A wire network of nine cells at flux 3/8 per square

1 · · ·
2 3 4 ·
5 6 7 8
9 · · ·

Equal digits mark the unit squares of one cell, and thin wires follow the cells' outlines. With f = 3/8 flux quanta per square, bound the lowest eigenvalue λ of (−i d/ds − a)², where a is the vector potential along a wire and junctions are Kirchhoff. In a superconductor, λ sets the Little–Parks shift of Tc.

Bounds are rounded outwards (lower ones down, upper ones up). Percentages come from the printed bounds.

From the picture's lower left corner, the junctions are at A(0, 3), B(1, 3), C(2, 3), D(0, 2), E(1, 2), F(2, 2), G(3, 2), H(0, 1), I(1, 1), J(2, 1), K(3, 1). A ring of length P whose flux is δ from an integer costs at least (2πδ/P)². Share out each wire's kinetic energy among rings:

cells enclosed | wires | P | flux | level | share | share×level ≥
1 | AB AB′ | 4 | 3/8 | 9π²/256 | 1/2 | 0.173
2 | AB AD BE DE | 4 | 3/8 | 9π²/256 | 1/2 | 0.173
3 | BC BE CF EF | 4 | 3/8 | 9π²/256 | 1/2 | 0.173
4 | CF CG FG | 4 | 3/8 | 9π²/256 | 1/2 | 0.173
5 | DE DH EI HI | 4 | 3/8 | 9π²/256 | 1/2 | 0.173
6 | EF EI FJ IJ | 4 | 3/8 | 9π²/256 | 1/2 | 0.173
7 | FG FJ GK JK | 4 | 3/8 | 9π²/256 | 1/2 | 0.173
8 | GK GK′ | 4 | 3/8 | 9π²/256 | 1/2 | 0.173
9 | HI HI′ | 4 | 3/8 | 9π²/256 | 1/2 | 0.173
1, 2, 3, 4, 5, 6, 7, 8, 9 | AB′ AD BC CG DH GK′ HI′ IJ JK | 16 | 27/8 | 9π²/4096 | 1/2 | 0.010

No wire's shares may exceed 1 in all, and each wire collects share×level from every ring through it. The phase θ is for later.

wire | cells beside it | ℓ | θ = 2πf∫x dy | share used | cost per probability
AB | 1, 2 | 1 | 0 | 1 | 0.173 + 0.173 = 0.346
AB′ | 1 | 3 | −3π/4 | 1 | 0.173 + 0.010 = 0.183
AD | 2 | 1 | 0 | 1 | 0.173 + 0.010 = 0.183
BC | 3 | 1 | 0 | 1 | 0.173 + 0.010 = 0.183
BE | 2, 3 | 1 | −3π/4 | 1 | 0.173 + 0.173 = 0.346
CF | 3, 4 | 1 | −3π/2 | 1 | 0.173 + 0.173 = 0.346
CG | 4 | 2 | −9π/4 | 1 | 0.173 + 0.010 = 0.183
DE | 2, 5 | 1 | 0 | 1 | 0.173 + 0.173 = 0.346
DH | 5 | 1 | 0 | 1 | 0.173 + 0.010 = 0.183
EF | 3, 6 | 1 | 0 | 1 | 0.173 + 0.173 = 0.346
EI | 5, 6 | 1 | −3π/4 | 1 | 0.173 + 0.173 = 0.346
FG | 4, 7 | 1 | 0 | 1 | 0.173 + 0.173 = 0.346
FJ | 6, 7 | 1 | −3π/2 | 1 | 0.173 + 0.173 = 0.346
GK | 7, 8 | 1 | −9π/4 | 1 | 0.173 + 0.173 = 0.346
GK′ | 8 | 3 | −3π | 1 | 0.173 + 0.010 = 0.183
HI | 5, 9 | 1 | 0 | 1 | 0.173 + 0.173 = 0.346
HI′ | 9 | 3 | 3π/4 | 1 | 0.173 + 0.010 = 0.183
IJ | 6 | 1 | 0 | 1 | 0.173 + 0.010 = 0.183
JK | 7 | 1 | 0 | 1 | 0.173 + 0.010 = 0.183

The cheapest wire bounds the whole, so λ ≥ 0.183, set by AB′, AD, BC, CG, DH, GK′, HI′, IJ and JK. From above, London's trial state has constant modulus. If its phase winds (0, 0, 1, 0, 1, 0, 1, 0, 0) times around the cells, its loop currents 2πj obey Kirchhoff's equations, with lengths as resistances and winding − flux as the source:

4j₁ − j₂ = −3/8
−j₁ + 4j₂ − j₃ − j₅ = −3/8
−j₂ + 4j₃ − j₄ − j₆ = 1 − 3/8
−j₃ + 4j₄ − j₇ = −3/8
−j₂ + 4j₅ − j₆ − j₉ = 1 − 3/8
−j₃ − j₅ + 4j₆ − j₇ = −3/8
−j₄ − j₆ + 4j₇ − j₈ = 1 − 3/8
−j₇ + 4j₈ = −3/8
−j₅ + 4j₉ = −3/8

Thus j ≈ (−0.1071, −0.0536, 0.1385, −0.0249, 0.1294, 0.0075, 0.1370, −0.0595, −0.0614), and Σj×(right side) ≈ 0.3652. Times 4π², over the total length 26, this gives λ ≤ 0.5546. The windings (0, 1, 0, 1, 0, 1, 0, 0, 0) give the next-lowest value, 0.5985.

Solving on each wire gives an exact count. The levels below k² number Σ⌊kℓ/π⌋ plus the negative pivots of the Hermitian matrix with diagonal Σ cot kℓ and off-diagonals −Σexp(iθ)/sin kℓ.

Here every kℓ is below π, so only the pivots count.

k | pivots, A to K | count
0.6646 | 2.10, 2.75, 1.84, 2.15, 3.33, 3.13, 1.34, 0.645, 1.55, 1.07, 0.0015 | 0
0.6647 | 2.10, 2.75, 1.84, 2.15, 3.33, 3.13, 1.34, 0.643, 1.54, 1.06, −0.0046 | 1

The count gives 0.44169 ≤ λ ≤ 0.44183. The rings reach 41% of that upper bound, and London's exceeds it by 26%.

The three methods at this and other fields:

flux f | rings' bound, best shares | λ | London's bound | windings
1/12 | 0.0336 | 0.0599 to 0.0600 | 0.0608 | (0, 0, 0, 0, 0, 0, 0, 0, 0)
1/6 | 0.111 | 0.208 to 0.209 | 0.244 | (0, 0, 0, 0, 0, 0, 0, 0, 0)
1/4 | 0.180 | 0.328 to 0.329 | 0.426 | (0, 0, 0, 0, 0, 1, 0, 0, 0)
1/3 | 0.137 | 0.407 to 0.408 | 0.532 | (0, 1, 0, 0, 0, 0, 1, 0, 0)
3/8 | 0.184 | 0.44169 to 0.44183 | 0.555 | (0, 0, 1, 0, 1, 0, 1, 0, 0)
5/12 | 0.219 | 0.464 to 0.465 | 0.557 | (0, 0, 1, 0, 1, 0, 1, 0, 0)
1/2 | 0.327 | 0.505 to 0.506 | 0.570 | (0, 1, 0, 1, 0, 1, 0, 1, 1)